Magnetization curves of an Ising model on the stuffed kagome lattice, with J₁, J₁′, J₂ and J₃′

The infinite stuffed kagome lattice consists of the integer points (x, y), of type A where x and y are both even and B elsewhere, with metric R² = x² + xy + y². Each site has a spin σ = ±1, and H = Σ J σᵢσⱼ, counting each pair once, with couplings labelled by symmetry class.

class | R² | example | pairs per site
1 | 1 | (0,0) to (1,0), A–B | 3/2
1′ | 1 | (1,0) to (0,1), B–B | 3/2
2 | 3 | (0,0) to (1,1), A–B | 3/2
3′ | 4 | (0,0) to (2,0), A–A | 3/4

Bound the least energy per site E₀ at each magnetization M from 0 to 1, for (J₁, J₁′, J₂, J₃′) = (20, 15, −1, 1), (10, 2, 1, 2), (20, 8, −3, 19), (3, 3, 1, 1) and (3, 3, 2, 2).

With spatial averages M = ⟨σ⟩ and C = ⟨σᵢσⱼ⟩, the energy per site is E = (3/2)J₁C₁ + (3/2)J₁′C₁′ + (3/2)J₂C₂ + (3/4)J₃′C₃′. An inequality that holds in every state of a small cluster can be averaged over all the cluster's symmetry images. That makes it a linear constraint on these moments in any configuration, periodic or not. Below, a, b, c, … are the values on a cluster's sites, in order, and brackets give the classes of their pairs. Coexisting domains of two structures attain the chord between their points (M, E). Kanamori's method proves a chord to be E₀ by writing E minus the chord as a sum of nonnegative terms. Overall M = (M_A + 3M_B)/4.

For (20, 15, −1, 1), E = 30C₁ + (45/2)C₁′ − (3/2)C₂ + (3/4)C₃′. A search of periodic cells suggests these structures, with moments (M_A, M_B, C₁, C₁′, C₂, C₃′):
I: σ = +1 only where x − y ≡ 0 mod 3 (12-site √3×√3 cell); (−1/3, −1/3, −1/3, −1/3, 1, −1/3); M = −1/3, E = −77/4
II: σ = −1 only where x − y ≡ 0 mod 3 (12-site √3×√3 cell); (1/3, 1/3, −1/3, −1/3, 1, −1/3); M = 1/3, E = −77/4
III: σ = −1 on type A and σ = +1 on type B; (−1, 1, −1, 1, −1, 1); M = 1/2, E = −21/4
IV: σ = −1 only at (0,0), (2,0), with periods (2,2), (−2,4) (12-site √3×√3 cell); (−1/3, 1, −1/3, 1, −1/3, −1/3); M = 2/3, E = 51/4
V: σ = −1 only at (0,0), with periods (2,2), (−2,4) (12-site √3×√3 cell); (1/3, 1, 1/3, 1, 1/3, −1/3); M = 5/6, E = 127/4
VI: σ = +1 everywhere; (1, 1, 1, 1, 1, 1); M = 1, E = 207/4

On the equilateral triangle a (0,0), b (2,0), c (0,2) [types AAA; all pairs in class 3′], ⟨(a+b+c)²⟩ = 3 + 6C₃′ ≥ 1, as the sum is odd, so L₁ = 1 + 3C₃′ ≥ 0.
On the equilateral triangle a (1,0), b (0,1), c (1,1) [types BBB; all pairs in class 1′], (a+b+c)² ≥ 1 gives L₂ = 1 + 3C₁′ ≥ 0.
On (0,0), (1,0), (0,1) [types ABB; ab, ac in class 1; bc in 1′], (a+b+c)² ≥ 1 gives L₃ = 1 + 2C₁ + C₁′ ≥ 0.
Chord I–II is exact, as E + 77/4 = (1/4)L₁ + (5/2)L₂ + 15L₃ + (3/2)(1 − C₂) ≥ 0.
On (0,0), (1,0) [types AB; in class 1], L₄ = ⟨(1−a)(1−b)⟩ = 1 − M_A − M_B + C₁ ≥ 0.
On (1,0), (0,1) [types BB; in class 1′], L₅ = ⟨(1−a)(1−b)⟩ = 1 − 2M_B + C₁′ ≥ 0.
On (0,0), (1,1) [types AB; in class 2], L₆ = ⟨(1+a)(1−b)⟩ = 1 + M_A − M_B − C₂ ≥ 0.
On (0,0), (1,0), (2,0) [types ABA; ab, bc in 1; ac in 3′], (a+b+c)² ≥ 1 gives L₇ = 1 + 2C₁ + C₃′ ≥ 0.
Chord II–III is exact, as E − (84M − 189/4) = 3L₃ + (45/2)L₄ + (39/2)L₅ + (3/2)L₆ + (3/4)L₇ ≥ 0.
Chord III–IV is exact, as E − (108M − 237/4) = (57/2)L₄ + (45/2)L₅ + (3/2)L₆ + (3/4)L₇ + 6(1 − M_B) ≥ 0.
Chord IV–V is exact, as E − (114M − 253/4) = (1/4)L₁ + 30L₄ + (45/2)L₅ + (3/2)L₆ + 9(1 − M_B) ≥ 0.
On (0,0), (2,0) [types AA; in class 3′], L₈ = ⟨(1−a)(1−b)⟩ = 1 − 2M_A + C₃′ ≥ 0.
Chord V–VI is exact, as E − (120M − 273/4) = 30L₄ + (45/2)L₅ + (3/2)L₆ + (3/4)L₈ + (27/2)(1 − M_B) ≥ 0.

So in a field, with energy E − hM, M = 1/3 for 0 < h < 84, M = 1/2 for 84 < h < 108, M = 2/3 for 108 < h < 114, M = 5/6 for 114 < h < 120 and M = 1 for h > 120. A linear program at fixed M also bounds E₀, starting from the range that the one-site moments leave each term alone (Fréchet's inequalities). The table gives its bound at the M of II, III, IV and V as larger clusters are admitted, and the worst gap there, relative to the 25 by which II beats a random arrangement with the same M, which has E = 23/4.

M | 1/3 | 1/2 | 2/3 | 5/6 | gap
each term alone (Fréchet) | −87/4 | −21/4 | 51/4 | 127/4 | 10%
plus L on ≤ 3 sites | −77/4 | −21/4 | 51/4 | 127/4 | 0

For (10, 2, 1, 2), E = 15C₁ + 3C₁′ + (3/2)C₂ + (3/2)C₃′. The candidates are:
VII: σ = +1 on type A and σ = −1 on type B; (1, −1, −1, 1, −1, 1); M = −1/2, E = −12
III: M = 1/2, E = −12
IV: M = 2/3, E = −3
V: M = 5/6, E = 8
VI: M = 1, E = 21

Chord VII–III is exact, as E + 12 = 3L₃ + (3/2)L₇ + 6(1 + C₁) + (3/2)(1 + C₂) ≥ 0.
On the sites of L₆, L₉ = ⟨(1−a)(1−b)⟩ = 1 − M_A − M_B + C₂ ≥ 0.
Chord III–IV is exact, as E − (54M − 39) = 12L₄ + 3L₅ + (3/2)L₇ + (3/2)L₉ + 21(1 − M_B) ≥ 0.
Chord IV–V is exact, as E − (66M − 47) = (1/2)L₁ + 15L₄ + 3L₅ + (3/2)L₉ + 27(1 − M_B) ≥ 0.
Chord V–VI is exact, as E − (78M − 57) = 15L₄ + 3L₅ + (3/2)L₈ + (3/2)L₉ + 36(1 − M_B) ≥ 0.
So M = 1/2 for 0 < h < 54, M = 2/3 for 54 < h < 66, M = 5/6 for 66 < h < 78 and M = 1 for h > 78.

For (20, 8, −3, 19), E = 30C₁ + 12C₁′ − (9/2)C₂ + (57/4)C₃′. The candidates are:
I: M = −1/3, E = −93/4
II: M = 1/3, E = −93/4
IV: M = 2/3, E = −5/4
V: M = 5/6, E = 63/4
VI: M = 1, E = 207/4

Chord I–II is exact, as E + 93/4 = (15/4)L₁ + 12L₃ + 3L₇ + (9/2)(1 − C₂) ≥ 0.
Chord II–IV is exact, as E − (66M − 181/4) = (13/4)L₁ + 21L₄ + 12L₅ + (9/2)L₆ + (9/2)L₇ ≥ 0.
Chord IV–V is exact, as E − (102M − 277/4) = (19/4)L₁ + 30L₄ + 12L₅ + (9/2)L₆ + 18(1 − M_B) ≥ 0.
Chord V–VI is exact, as E − (216M − 657/4) = 30L₄ + 12L₅ + (9/2)L₆ + (57/4)L₈ + (207/2)(1 − M_B) ≥ 0.
So M = 1/3 for 0 < h < 66, M = 2/3 for 66 < h < 102, M = 5/6 for 102 < h < 216 and M = 1 for h > 216.

For (3, 3, 1, 1), E = (9/2)C₁ + (9/2)C₁′ + (3/2)C₂ + (3/4)C₃′. The candidates are:
VIII: σ = −1 only where x ≡ 0 mod 2 (4-site cell); (−1, 1/3, −1/3, −1/3, −1/3, 1); M = 0, E = −11/4
IX: σ = −1 only at (0,0), (1,0), (2,1), (0,2), (1,3), with periods (2,2), (−2,4) (12-site √3×√3 cell); (−1/3, 1/3, −1/3, −1/3, 1/3, −1/3); M = 1/6, E = −11/4
III: M = 1/2, E = −3/4
IV: M = 2/3, E = 9/4
V: M = 5/6, E = 25/4
VI: M = 1, E = 45/4

On a (0,0), b (1,0), c (2,0), d (0,1), e (1,1) [types ABABB; ab, ad, bc, ce in 1; bd, be, de in 1′; ae, cd in 2; ac in 3′], ⟨(a+b+c+d+e)²⟩ = 5 + 8C₁ + 6C₁′ + 4C₂ + 2C₃′ ≥ 1, so L₁₀ = 2 + 4C₁ + 3C₁′ + 2C₂ + C₃′ ≥ 0.
Chord VIII–IX is exact, as E + 11/4 = (1/2)L₂ + (3/4)L₃ + (3/4)L₁₀ ≥ 0.
On the rhombus a (0,0), b (1,0), c (0,1), d (1,1) [types ABBB; ab, ac in 1; bc, bd, cd in 1′; ad in 2], ⟨(a+b+c+d−1)²⟩ = 5 − 2M_A − 6M_B + 4C₁ + 6C₁′ + 2C₂ ≥ 1, so L₁₁ = 2 − M_A − 3M_B + 2C₁ + 3C₁′ + C₂ ≥ 0.
Chord IX–III is exact, as E − (6M − 15/4) = (3/4)L₇ + (3/2)L₁₁ ≥ 0.
Chord III–IV is exact, as E − (18M − 39/4) = 3L₄ + (9/2)L₅ + (3/4)L₇ + (3/2)L₉ ≥ 0.
Chord IV–V is exact, as E − (24M − 55/4) = (1/4)L₁ + (9/2)L₄ + (9/2)L₅ + (3/2)L₉ + 3(1 − M_B) ≥ 0.
Chord V–VI is exact, as E − (30M − 75/4) = (9/2)L₄ + (9/2)L₅ + (3/4)L₈ + (3/2)L₉ + (15/2)(1 − M_B) ≥ 0.
So M = 1/6 for 0 < h < 6, M = 1/2 for 6 < h < 18, M = 2/3 for 18 < h < 24, M = 5/6 for 24 < h < 30 and M = 1 for h > 30. At M = 1/2 the linear program's bound, with Fréchet's inequalities always kept, drops from −3/4 to −13/12 without L₇. No other single L matters there.

For (3, 3, 2, 2), E = (9/2)C₁ + (9/2)C₁′ + 3C₂ + (3/2)C₃′. The candidates are:
X: σ = +1 only at (0,0), (0,1), (3,1), (0,2), (1,2), with periods (2,2), (−2,4) (12-site √3×√3 cell); (1/3, −1/3, 1/3, −1/3, −1, −1/3); M = −1/6, E = −7/2
XI: σ = −1 only at (0,0), (0,1), (3,1), (0,2), (1,2), with periods (2,2), (−2,4) (12-site √3×√3 cell); (−1/3, 1/3, 1/3, −1/3, −1, −1/3); M = 1/6, E = −7/2
III: M = 1/2, E = −3/2
IV: M = 2/3, E = 3/2
V: M = 5/6, E = 13/2
VI: M = 1, E = 27/2

Chord X–XI is exact, as E + 7/2 = (1/8)L₁ + (3/8)L₂ + (9/8)L₁₀ + (3/4)(1 + C₂) ≥ 0.
On a (0,0), b (2,0), c (0,1), d (1,1) [types AABB; ac, bd in 1; cd in 1′; ad, bc in 2; ab in 3′], ⟨(a+b+c+d−1)²⟩ = 5 − 4M_A − 4M_B + 4C₁ + 2C₁′ + 4C₂ + 2C₃′ ≥ 1, so L₁₂ = 2 − 2M_A − 2M_B + 2C₁ + C₁′ + 2C₂ + C₃′ ≥ 0.
Chord XI–III is exact, as E − (6M − 9/2) = (3/2)L₅ + (3/4)L₁₀ + (3/4)L₁₂ ≥ 0.
Chord III–IV is exact, as E − (18M − 21/2) = (3/2)L₄ + (9/2)L₅ + (3/2)L₇ + 3L₉ ≥ 0.
Chord IV–V is exact, as E − (30M − 37/2) = (1/2)L₁ + (9/2)L₄ + (9/2)L₅ + 3L₉ + 6(1 − M_B) ≥ 0.
Chord V–VI is exact, as E − (42M − 57/2) = (9/2)L₄ + (9/2)L₅ + (3/2)L₈ + 3L₉ + 15(1 − M_B) ≥ 0.
So M = 1/6 for 0 < h < 6, M = 1/2 for 6 < h < 18, M = 2/3 for 18 < h < 30, M = 5/6 for 30 < h < 42 and M = 1 for h > 42.

The searches whose results were kept took 0.01 s, with candidate clusters and inequalities already listed.